Delsarte–Yudin bounds for 76 particles on the sphere S¹⁸ with the exponential repulsion exp(−3r)

N = 76 classical particles lie on the unit sphere in ℝ¹⁹, and r is the chord between two. The energy E sums exp(−3r) over all 2850 pairs, and E₀ is its minimum.

Bounds are rounded outwards (lower ones down, upper ones up). Gaps come from the printed bounds.

Write exp(−3r) as f(t), with t = x·y = 1 − r²/2. The zonal polynomials of S¹⁸ are P₁ = t, P₂ = (19t² − 1)/18, P₃ = (7t³ − t)/6, P₄ = (161t⁴ − 42t² + 1)/120, … By the addition theorem, each structure factor S_k = 1 + (1/38) Σ_pairs P_k(t) is a sum of squares. For h = Σ c_k P_k,
E = 2888 c₀ − 38 h(1) + Σ_pairs (f − h) + 38 Σ_(k≥1) c_k S_k,
so E₀ ≥ 2888 c₀ − 38 h(1) if h ≤ f and c₁, c₂, … ≥ 0.

Where should h touch f? The uniform moments are ⟨t^j⟩ = 0, 1/19, 0, 1/133, … If S₁ to S_m vanished, a particle's 75 partners would have Σ t^j = 76⟨t^j⟩ − 1 = −1, 3, −1, −3/7, … up to j = m. Rule m, the Gauss or Radau quadrature for these sums, puts w partners at each root t of a polynomial. As f's derivatives are nonnegative, its Hermite interpolant there is an h ≤ f. Each has c_k ≥ 0, and proves E₀ ≥ 38 Σ w f. The last column is the rule's own 1 + Σ w P_(m+1)(t), which no real configuration can make negative. All entries are calculated from the unrounded t and w.
m | polynomial | t (w) | f(t) | lower bound | S_(m+1)
1 | 75t + 1 | −0.013 (75) | 0.01397 | 39.81 | −3.2
2 | (t + 1)(37t − 1) | −1 (2.95), 1/37 (72.05) | 0.002479, 0.01522 | 41.95 | −2.3
3 | 28t² + 9t − 1 | −0.409 (15.22), 0.087 (59.78) | 0.006502, 0.01737 | 43.215 | 1.2
At m = 4 the rule needs w = −7.0 at t = −1. Rule 3 has S₅ = 1.3, S₆ = 0.92, S₇ = 0.92, S₈ = 1.0, S₉ = 1.0, and nothing negative up to k = 16, so by duality those degrees add nothing.

For an explicit h of degree 3, round the nodes to −0.4, −0.4, 0.1, 0.1 (doubled where h is tangent). Calculated unrounded and shown to 6 decimals, f's divided differences are
order 0: 0.006605, 0.006605, 0.017865, 0.017865
order 1: 0.011841, 0.02252, 0.039947
order 2: 0.021357, 0.034854
order 3: 0.026993
h = 0.006605 + 0.011841(t + 0.4) + 0.021357(t + 0.4)² + 0.026993(t + 0.4)²(t − 0.1)
= 0.014327 + 0.031087t + 0.040252t² + 0.026993t³
= 0.016445 + 0.034943 P₁ + 0.038134 P₂ + 0.023137 P₃.
Here f − h = (t + 0.4)²(t − 0.1)² f⁽⁴⁾(ξ)/24 ≥ 0, h(1) = 0.11266 and E₀ ≥ 43.21.

The best of 533 numerical descents has, numerically, 11 kinds of site, with t from −0.702 to 0.267. Its verified energy gives 43.215 ≤ E₀ ≤ 43.358. Random positions average 48.059, so the correlation energy (the amount that the upper bound saves) is 4.701. Relative to the correlation energy, the gap is 75% at degree 1, 30% at 2 and 3.0% at 3.

Of the remaining gap of 0.143, Σ (f − h) supplies 85.9% (all shares are uncertified, and from unrounded values). Here the trial's pairs are assigned to the relaxed optimum's nearest shell in t:
r | partners, relaxed | partners, trial | share of gap
1.351 | 59.8 | 62.24 | 61.8%
1.679 | 15.2 | 12.76 | 24.1%
The S_k supply 14.1%. Forbidding P_k at degree 3 adds the last column to the relative gap. A 0 means zero within the solvers' tolerance.
k | c_k | relaxed S_k | trial S_k | share of gap | loss
1 | 0.0347 | 0 | 4.6×10⁻⁸ | under 0.1% | 528%
2 | 0.0376 | 0 | 0.0056 | 5.7% | 72%
3 | 0.0222 | 0 | 0.014 | 8.4% | 27%

No slack term can exceed the gap, so a ground state has every r ≥ 0.48 (by interval bounds on the last f − h; the trial's least is 1.211) and S₁ ≤ 0.143/(38c₁) ≤ 0.11, or |Σx| ≤ 2.9.